A one-dimensional complex ABC with contact forces

The real line holds one particle A of mass 1 and charge −1, one particle B of mass 2 and charge −1 and one particle C of mass 1 and charge 6. H = Σpᵢ²/2mᵢ + Σgᵢⱼδ(xᵢ − xⱼ) over three pairs (ħ = 1), with the charges' products g(AB) = 1, g(AC) = −6 and g(BC) = −6. Is ABC stable, and where is the bottom E of its spectrum?

Decimal bounds, including those on the margin of stability, are rounded outwards (lower ones down, upper ones up). Percentages come from the printed bounds.

A pair of reduced mass μ has the cusp exp(−κ|x|), with κ = −μg: κ(AB) = −1 × 2/3 = −2/3, κ(AC) = 6 × 1/2 = 3 and κ(BC) = 6 × 2/3 = 4. So AC is bound at −½ × 3 × 6 = −9 and BC is bound at −½ × 4 × 6 = −12.

Hall–Post: the internal kinetic energy is the sum of the pairs' relative ones with weights (mᵢ + mⱼ)/4, and each weight divides that pair's energy. Dropping the AB repulsion leaves E ≥ −9/(1/2) − 12/(3/4) = −34.

Barta: E is at least the least Hψ/ψ of any positive ψ. The product ψ of the three cusps cancels every δ, and decays in each gap at the rate a = Σκ of the pairs spanning it. With vᵢ = −∂ᵢ ln ψ/mᵢ, the three orderings up to reflection have
ordering | a | v | Hψ/ψ = −Σ½mv² | probability
ABC | 7/3, 7 | −7/3, −7/3, 7 | −49/18 − 49/9 − 49/2 = −98/3 | 5/19
ACB | 7/3, 10/3 | −7/3, −1, 5/3 | −49/18 − 1/2 − 25/9 = −6 | 21/38
BAC | 10/3, 7 | −5/3, −11/3, 7 | −25/9 − 121/18 − 49/2 = −34 | 7/38
The least value, in BAC, proves E ≥ −34. The probabilities go as 1/Πa, and averaging gives E ≤ −1036/57 ≤ −18.1754.

The v need not be a gradient. Squaring ∂ᵢ + mᵢvᵢ proves E ≥ −max Σ½mv² whenever the separation speeds of two neighbours, before and after their exchange, add up to at least −2g: −2 for AB, 12 for AC and 12 for BC. The optimum rounds to this, with v reversed and negated in mirror images.
ordering | v | Σ½mv²
ABC | −1.88, −1.9, 5.67 | 21.45165
ACB | −4.73, −1.38, 3.05 | 21.44115
BAC | −1.17, −3.15, 5.5 | 21.45515
In ABC, for instance, AB has −0.02 − 1.98 = −2 with BAC and BC has 7.57 + 4.43 = 12 with ACB. Hence E ≥ −21.45515.

For an upper bound, let the rate in a gap depend freely on the two groups that it separates: a = 3.2 for A–BC, 4.4 for B–AC and 6.3 for C–AB.
ordering | probability, rounded to sum to 1 | v | Σ½mv² | contacts Σga
ABC | 0.3166 | −3.2, −1.55, 6.3 | 27.37 | 3.2 − 37.8 = −34.6
ACB | 0.4532 | −3.2, −1.2, 2.2 | 10.68 | −19.2 − 26.4 = −45.6
BAC | 0.2302 | −2.2, −1.9, 6.3 | 26.49 | 4.4 − 37.8 = −33.4
The unrounded entries give E ≤ −19.7072, and sums of 3, 8 and 24 such functions give −19.9741, −20.1835 and −20.2198 (0.61 s).

Against E ≤ −20.2198, relative gaps are 68% for Hall–Post, 68% for Barta and 6.1% for the unrounded v, whose bound is −21.4491 (6 ms). Dropping the AB repulsion lowers that to −23.085. Uncertified, the optimum's multipliers (and the trial state) give probability 0.340 (0.418) to ACB, 0.367 (0.337) to ABC and 0.293 (0.245) to BAC, while ⟨δ⟩ is 1.37 (1.88) for AB, 3.22 (3.02) for AC and 4.16 (4.04) for BC.

Thresholds are −12 for A + BC, −9 for B + AC and 0 for C + AB. So ABC is stable, by at least 8.2198 and at most 9.4491, against A + BC.